Two-electron density-matrix bounds for triplet CNC⁻, (10e, 10o)

The model geometry, chosen for the triplet, is linear, with these bond lengths in Å: each C–N 1.26. H is the Coulomb Hamiltonian of 10 electrons in the 10 natural orbitals of a ³B₁g CASSCF/cc-pVTZ solution, with 5 inner orbitals (3 ag, 2 b₁u) kept full. This finite model is defined by its integrals in double precision, and its lower bounds say nothing about the continuum.

Orbitals (D2h labels; main atomic weights):
1 (ag): σ(C–N); N 2s 54%, C 2p 43%
2 (b₁u): σ(C–N); N 2p 55%, C 2p 41%
3 (b₂u), 4 (b₃u): π(C–N); N 2p 64%, C 2p 36%
5 (b₂g), 6 (b₃g): nonbonding π; C 2p 98%
7 (b₂u), 8 (b₃u): π*(C–N); C 2p 62%, N 2p 35%
9 (ag): σ*(C–N); C 2p 43%, N 2s 40%
10 (b₁u): σ*(C–N); C 2p 38%, N 2p 36%

The determinant Φ with occupations |2222110000⟩ and unpaired spins up lies at −130.0667 hartree. E is H's lowest triplet eigenvalue, in millihartree (mEh) from there, and −E will be called the correlation energy. How closely does each positivity condition bound E, and what does it forbid?

Energy bounds are rounded outwards (lower ones down, upper ones up). The gaps and percentages that follow come from the printed numbers, and are rounded down where marked ≥.

⟨H⟩ is linear in the one- and two-electron density matrices (the moments), so its minimum under conditions that every state obeys is a lower bound, here certified in interval arithmetic. The minimizing moments are called the optimum. With annihilators a, occupations n = a†a and their total N, ⟨B†B⟩ ≥ 0 for any linear combination B of monomials aa (D), a†a† (Q) or a†a (G). For aaa (T1) or a†aa (T2), the three-electron terms cancel in ⟨B†B + BB†⟩ ≥ 0. With S_z = S = 1, the sum rules are ⟨X(N↑ − 6)⟩ = ⟨X(N↓ − 4)⟩ = ⟨XS₊⟩ = 0 for X = 1 or a†a. They fix 15 ↑↑, 24 ↑↓ and 6 ↓↓ electron pairs, and 6, 24 and 15 hole pairs. The 1,048 distinct moments fill blocks of these sizes.
operators | Ag | B₁g | B₂g | B₃g | Au | B₁u | B₂u | B₃u
D, Q, ΔS_z = 0 | 18 | 10 | 12 | 12 | 8 | 16 | 12 | 12
D, Q, ΔS_z = ±1 | 4 | 5 | 6 | 6 | 4 | 8 | 6 | 6
G, ΔS_z = 0 | 36 | 20 | 24 | 24 | 16 | 32 | 24 | 24
G, ΔS_z = ±1 | 18 | 10 | 12 | 12 | 8 | 16 | 12 | 12
T1, ΔS_z = ±1/2 | 60 | 54 | 57 | 57 | 54 | 60 | 54 | 54
T1, ΔS_z = ±3/2 | 14 | 18 | 16 | 16 | 18 | 14 | 12 | 12
T2, ΔS_z = ±1/2 | 200 | 162 | 181 | 181 | 162 | 200 | 182 | 182
T2, ΔS_z = ±3/2 | 60 | 54 | 57 | 57 | 54 | 60 | 54 | 54

H couples Φ by V = 108 mEh to a function with occupations |2212111000⟩ that lies Δ = 613 above it, so those two alone reach about Δ/2 − √(V² + Δ²/4) = −18. Full CI (3,748 ³B₁g functions) gives a state Ψ with the leading weights |2222110000⟩ 0.891, |2212111000⟩ 0.019, |2221110100⟩ 0.019, |2211111100⟩ 0.0097, |2202112000⟩ 0.0074, |2220110200⟩ 0.0074 and occupations 1.983, 1.977, 1.937, 1.937, 0.997, 0.997, 0.066, 0.066, 0.024, 0.016. Ψ proves E ≤ −174.409 and is numerically exact, so a lower bound's gap to that is its own slack. Among cheaper upper bounds, CISD (125 functions) gives −160.9, CISDT (673 functions) gives −166.9 and CISDTQ (1,865 functions) gives −174.08, with excitations counted by orbital occupations.

In the ladder, Pauli caps each spin orbital at one electron. An eigenvalue is the least value of a condition's mean square over B with coefficients of norm 1, and the last column has those below −10⁻⁵ of the next two conditions, at each optimum.
conditions | E ≥ | gap | gap over −E | seconds | eigenvalues
D | −8252 | 8077.591 | 4631% | 1.2 | Q −3.9, G −20
D+Pauli | −4975 | 4800.591 | 2752% | 1.1 | Q −1.0, G −6.0
DQ | −1385 | 1210.591 | 694% | 1.1 | G −2.2, T1 −0.39
DG | −203.9 | 29.491 | 17% | 1.8 | Q −0.028, T1 −0.024
DQG | −197.9 | 23.491 | 13% | 2.0 | T1 −0.0081, T2 −0.013
DQG+T1 | −185.22 | 10.811 | 6.2% | 4.5 | T2 −0.0034
DQG+T2 | −175.691 | 1.282 | 0.74% | 26 | –
DQG+T1+T2 | −175.691 | 1.282 | 0.74% | 35 | –

D alone lets orbital 2 [σ(C–N)] hold 4.83 electrons, and Pauli closes 41% of the D gap.

The D+Pauli optimum violates Q, for example on orbitals 2 [σ(C–N)] and 4 [π(C–N)]. For B = a†₂↑a†₄↑, B†B = (1−n₂↑)(1−n₄↑) = 1 − n₂↑ − n₄↑ + n₂↑n₄↑ has the mean 0.001 in Ψ, but −0.942 in that optimum. In all, Q closes 75% of the D+Pauli gap. Imposing this inequality alone gives E ≥ −4951, or 0.7% of the gain from Q. All of Q on these 2 orbitals gives E ≥ −4900, or 2.1% of that gain.

The DQ optimum violates G, for example on orbitals 5, 6 [nonbonding π] and 7, 8 [π*(C–N)]. Take B₁ = a†₅↑a₆↑ and B₂ = a†₇↑a₈↑.
rounded mean of | Ψ | DQ
B₁†B₁ = (1−n₅↑)n₆↑ = n₆↑ − n₅↑n₆↑ | 0.019 | 0.293
B₂†B₂ = (1−n₇↑)n₈↑ = n₈↑ − n₇↑n₈↑ | 0.038 | 0.036
B₁†B₂ = a†₆↑a₅↑a†₇↑a₈↑ = a†₆↑a†₇↑a₈↑a₅↑ | −0.001 | 0.450
In the last column the cross term's size exceeds the Cauchy–Schwarz limit √(0.293×0.036) = 0.103. For B = B₁ − B₂, ⟨B†B⟩ = 0.293 + 0.036 − 2×0.450 = −0.571, against 0.059 in Ψ. In all, G closes 98% of the DQ gap. Imposing this 2×2 block alone gains next to nothing. All of G on these 4 orbitals gives E ≥ −1377, or 0.7% of the gain from G.

The DG optimum violates Q, for example on orbitals 5, 6 [nonbonding π] and 7, 8 [π*(C–N)]. Take B₁ = a†₇↑a†₈↑ and B₂ = a†₅↑a†₆↑.
rounded mean of | Ψ | DG
B₁†B₁ = (1−n₇↑)(1−n₈↑) = 1 − n₇↑ − n₈↑ + n₇↑n₈↑ | 0.918 | 0.916
B₂†B₂ = (1−n₅↑)(1−n₆↑) = 1 − n₅↑ − n₆↑ + n₅↑n₆↑ | 0.003 | −0.002
B₁†B₂ = a₈↑a₇↑a†₅↑a†₆↑ = a†₅↑a†₆↑a₈↑a₇↑ | 0.049 | 0.074
The last column's −0.002 for B₂ is already impossible, and the cross term makes it worse. For B = B₁ − 8B₂, ⟨B†B⟩ = 0.916 − 64×0.002 − 16×0.074 = −0.396, against 0.326 in Ψ. In all, Q closes 20% of the DG gap. Imposing this 2×2 block alone gives E ≥ −203.6, or 5.0% of the gain from Q. All of Q on these 4 orbitals gives E ≥ −203.4, or 8.3% of that gain.

The DQG optimum violates T1, for example on orbitals 2 [σ(C–N)] and 9, 10 [σ*(C–N)]. For B = a₁₀↓a₉↓a₂↓ (braces are anticommutators), {B†, B} = n₂↓n₉↓n₁₀↓ + (1−n₂↓)(1−n₉↓)(1−n₁₀↓) = 1 − n₂↓ − n₉↓ − n₁₀↓ + n₂↓n₉↓ + n₂↓n₁₀↓ + n₉↓n₁₀↓ has the mean 0.001 in Ψ, but −0.002 in that optimum. In all, T1 closes 54% of the DQG gap. Imposing this inequality alone gains next to nothing. All of T1 on these 3 orbitals gives E ≥ −197.6, or 2.4% of the gain from T1.

The DQG optimum violates T2, for example on orbitals 2 [σ(C–N)] and 9, 10 [σ*(C–N)]. Take B₁ = a†₂↓a₁₀↑a₉↑ and B₂ = a†₉↓a₁₀↑a₂↑.
rounded mean of | Ψ | DQG
{B₁†, B₁} = (1−n₂↓)n₉↑n₁₀↑ + n₂↓(1−n₉↑)(1−n₁₀↑) = n₂↓ − n₂↓n₉↑ − n₂↓n₁₀↑ + n₉↑n₁₀↑ | 0.9730 | 0.9788
{B₂†, B₂} = n₂↑(1−n₉↓)n₁₀↑ + (1−n₂↑)n₉↓(1−n₁₀↑) | 0.0022 | −0.0006
{B₁†, B₂} = −[n₁₀↑ + (1−n₁₀↑)]a†₉↑a†₉↓a₂↓a₂↑ = −a†₉↑a†₉↓a₂↓a₂↑ | 0.0331 | 0.0504
The last column's −0.0006 for B₂ is already impossible, and the cross term makes it worse. For B = B₁ − 12B₂, ⟨B†B + BB†⟩ = 0.9788 − 144×0.0006 − 24×0.0504 = −0.3172, against 0.4954 in Ψ. In all, T2 closes 95% of the DQG gap. Imposing this 2×2 block alone gives E ≥ −197.7, or 0.9% of the gain from T2. All of T2 on these 3 orbitals gives E ≥ −197.6, or 1.4% of that gain.

The DQG+T1 optimum violates T2, for example on orbitals 1, 2 [σ(C–N)], 5, 6 [nonbonding π] and 9, 10 [σ*(C–N)]. Take B₁ = a†₅↑a₅↓a₁↓, B₂ = a†₆↑a₆↓a₁↓, B₃ = a†₁↑a₁₀↓a₂↓ and B₄ = a†₁↑a₉↓a₁↓, with {B₁†, B₃} = {B₂†, B₃} = 0.
rounded mean of | Ψ | DQG+T1
{B₁†, B₁} = n₁↓(1−n₅↑)n₅↓ + (1−n₁↓)n₅↑(1−n₅↓) = n₅↑ − n₁↓n₅↑ + n₁↓n₅↓ − n₅↑n₅↓ | 0.02027 | 0.02188
{B₂†, B₂} = n₁↓(1−n₆↑)n₆↓ + (1−n₁↓)n₆↑(1−n₆↓) | 0.02027 | 0.02188
{B₃†, B₃} = (1−n₁↑)n₂↓n₁₀↓ + n₁↑(1−n₂↓)(1−n₁₀↓) | 0.00514 | 0.00610
{B₄†, B₄} = (1−n₁↑)n₁↓n₉↓ + n₁↑(1−n₁↓)(1−n₉↓) | 0.00340 | 0.00213
{B₁†, B₂} = [n₁↓ + (1−n₁↓)]a†₅↓a†₆↑a₆↓a₅↑ = a†₅↓a†₆↑a₆↓a₅↑ | 0.00599 | 0.00539
{B₁†, B₄} = −[n₁↓ + (1−n₁↓)]a†₁↑a†₅↓a₉↓a₅↑ = −a†₁↑a†₅↓a₉↓a₅↑ | 0.00394 | 0.00474
{B₂†, B₄} = −[n₁↓ + (1−n₁↓)]a†₁↑a†₆↓a₉↓a₆↑ = −a†₁↑a†₆↓a₉↓a₆↑ | 0.00394 | 0.00474
{B₃†, B₄} = [(1−n₁↑) + n₁↑]a†₂↓a†₁₀↓a₉↓a₁↓ = a†₂↓a†₁₀↓a₉↓a₁↓ | −0.00175 | −0.00190
For B = B₁ + B₂ − 2B₃ − 6B₄, the last column gives ⟨B†B + BB†⟩ = 0.02188 + 0.02188 + 4×0.00610 + 36×0.00213 + 2×0.00539 − 12×0.00474 − 12×0.00474 − 24×0.00190 = −0.00374, against 0.05892 in Ψ. In all, T2 closes 88% of the DQG+T1 gap. Imposing this 4×4 block alone gains next to nothing. All of T2 on these 6 orbitals gives E ≥ −185.15, or 0.7% of the gain from T2.

The optima's moments, here and above, are uncertified. In this selection, n with no arrow counts both spins, and S is an orbital's spin.
rounded mean of | Ψ | DQG+T1+T2 | DQG+T1 | DQG | DQ
n₁ | 1.983 | 1.983 | 1.981 | 1.977 | 1.429
n₂ | 1.977 | 1.976 | 1.973 | 1.973 | 1.362
n₃, n₄ | 1.937 | 1.936 | 1.930 | 1.925 | 1.427
n₅, n₆ | 0.997 | 0.997 | 0.998 | 0.997 | 1.001
n₇, n₈ | 0.066 | 0.067 | 0.073 | 0.078 | 0.572
n₉ | 0.024 | 0.024 | 0.027 | 0.029 | 0.638
n₁₀ | 0.016 | 0.016 | 0.017 | 0.020 | 0.570
a†₇↑a†₇↓a₃↓a₃↑ | −0.088 | −0.088 | −0.088 | −0.097 | −0.313
a†₁₀↑a†₁₀↓a₂↓a₂↑ | −0.041 | −0.041 | −0.045 | −0.051 | 0.005
a†₉↑a†₉↓a₂↓a₂↑ | −0.033 | −0.033 | −0.041 | −0.050 | −0.199
S₅·S₆ | 0.239 | 0.238 | 0.235 | 0.231 | 0.094
S₃·S₆ | −0.010 | −0.010 | −0.011 | −0.014 | 0.051

So −175.691 ≤ E ≤ −174.409. CISD provably holds at least 160.9/197.9 ≥ 81.3% of the correlation energy by DQG, and 160.9/175.691 ≥ 91.5% by DQG+T1+T2.